Frustrating spins 1/2 and 3/2 on a butterfly with four outer sites

Sites 1, 2, 3, 4 have spin s = 1/2; sites 5, 6, 7, 8 have spin s = 3/2. H = Σ J Sᵢ·Sⱼ over 13 bonds:
J = 2 on 1–5, 1–6, 2–7, 2–8
J = 1 on 3–5, 3–7, 4–6, 4–8
J = x on 1–2, 1–3, 1–4, 2–3, 2–4
As x rises from 0, bound the first point x* at which the ground state's total spin changes.

Bounds are rounded outwards (lower ones down, upper ones up), and the intercepts and slopes of the states' lines are rounded up. Percentages come from the printed bounds.

Write H = A + xB. For x ≤ 0, Lieb–Mattis applies to the sublattices {1,2,3,4} and {5,6,7,8}, of spins 4×1/2 = 2 and 4×3/2 = 6, so S = 4. Let E be the lowest energy with S = 4, and F that of the other 8 sectors. Certified diagonalization (<0.1 s) gives, at x = 0:
S | multiplets | energy ≥ | slope ⟨B⟩ ≤
0 | 46 | −9.666 | −0.020
1 | 120 | −10.063 | 0.316
2 | 152 | −10.641 | 0.521
3 | 140 | −11.226 | 0.728
4 | 100 | −11.819 | 0.943
5 | 56 | −8.649 | 0.499
6 | 24 | −5.214 | −0.305
7 | 7 | 1.862 | 0.648
The one sector left out has energy ≥ 8.999.

Split B into solvable pieces, with S(…) summing spins:
  0.5 S(1,2)·S(3,4) ≥ −0.5×1×(1 + 1) = −1
  0.25 S(1,2,3)² ≥ 0.25×(1/2)×(3/2) = 0.1875; likewise S(1,2,4)²
Pairs in several pieces get their full J: 2×0.5 = 1 on 1–2, 1–3 (and pairs equivalent by symmetry). Subtract the squares' s(s+1) terms, 1.5×0.75 = 1.125. So B ≥ −1 + 2×0.1875 − 1.125 = −1.75. By Weyl, F ≥ −11.226 − 1.75x while E's state at x = 0 gives E ≤ −11.818 + 0.943x, so x* ≥ 0.592/2.693 ≥ 0.219.

E and F are concave, so they lie above their chords and below their states' lines ⟨A⟩ + x⟨B⟩. The spin holds while one of E's lines is under F's chords, and has changed once one of F's lines is under E's chords. A coarse scan first finds the spin changed at x = 3, so start there.
x = 3: E ≥ −10.041 with line −10.219 + 0.06x, and F ≥ −10.373 (S = 0) with line −9.189 − 0.394x.
  −11.818 + 0.943x minus F's chord is −0.592 at 0 and 1.384 at 3, so x* ≥ 3×0.592/1.976 ≥ 0.89.
  −9.189 − 0.394x minus E's chord is 2.63 at 0 and −0.33 at 3, so x* ≤ 3×2.63/2.96 ≤ 2.67.
x = 2: E ≥ −10.32 with line −11.276 + 0.479x, and F ≥ −10.278 (S = 3) with line −10.625 + 0.174x.
  [0, 2] is safe: at worst, at 2, −10.318 < −10.278.
  −11.276 + 0.479x minus F's chord is −0.04 at 2 and 0.534 at 3, so x* ≥ 2 + 1×0.04/0.574 ≥ 2.06.
  −10.625 + 0.174x minus E's chord is 0.043 at 2 and −0.062 at 3, so x* ≤ 2 + 1×0.043/0.105 ≤ 2.41.
x = 2.2: E ≥ −10.232 with line −11.12 + 0.405x, and F ≥ −10.25 (S = 3) with line −10.485 + 0.108x.
  −11.12 + 0.405x minus F's chord is −0.032 at 2 and 0.021 at 2.2, so x* ≥ 2 + 0.2×0.032/0.053 ≥ 2.120.
  −10.485 + 0.108x minus E's chord is 0.051 at 2 and −0.0154 at 2.2, so x* ≤ 2 + 0.2×0.051/0.0664 ≤ 2.154.
x = 2.14: E ≥ −10.257 with line −11.169 + 0.428x, and F ≥ −10.257 (S = 3) with line −10.529 + 0.128x.
  −11.169 + 0.428x minus F's chord is −0.035 at 2 and 0.00392 at 2.14, so x* ≥ 2 + 0.14×0.035/0.03892 ≥ 2.125.
  −10.529 + 0.128x minus E's chord is 0.00192 at 2.14 and −0.0154 at 2.2, so x* ≤ 2.14 + 0.06×0.00192/0.01732 ≤ 2.147.
x = 2.13: E ≥ −10.2604 with line −11.1779 + 0.4308x, and F ≥ −10.2582 (S = 3) with line −10.5363 + 0.1306x.
  [2, 2.13] is safe: at worst, at 2.13, −10.260 < −10.259.
  −11.1779 + 0.4308x minus F's chord is −0.002096 at 2.13 and 0.001012 at 2.14, so x* ≥ 2.13 + 0.01×0.002096/0.003108 ≥ 2.1367.
  −10.5363 + 0.1306x minus E's chord is 0.000184 at 2.14 and −0.01698 at 2.2, so x* ≤ 2.14 + 0.06×0.000184/0.017164 ≤ 2.1407.

So 2.1367 ≤ x* ≤ 2.1407. The width is 0.19% of the lower end, and Weyl's bound reached 10% of that end. To first order in x, S = 0 would cross at (−9.666 + 11.819)/(0.943 + 0.02) ≈ 2.24. Classical spins start to cant near 1.00. Further diagonalization finds a ground state with S = 3 at x = 2.15; S = 0 at x = 3, 5 and 10.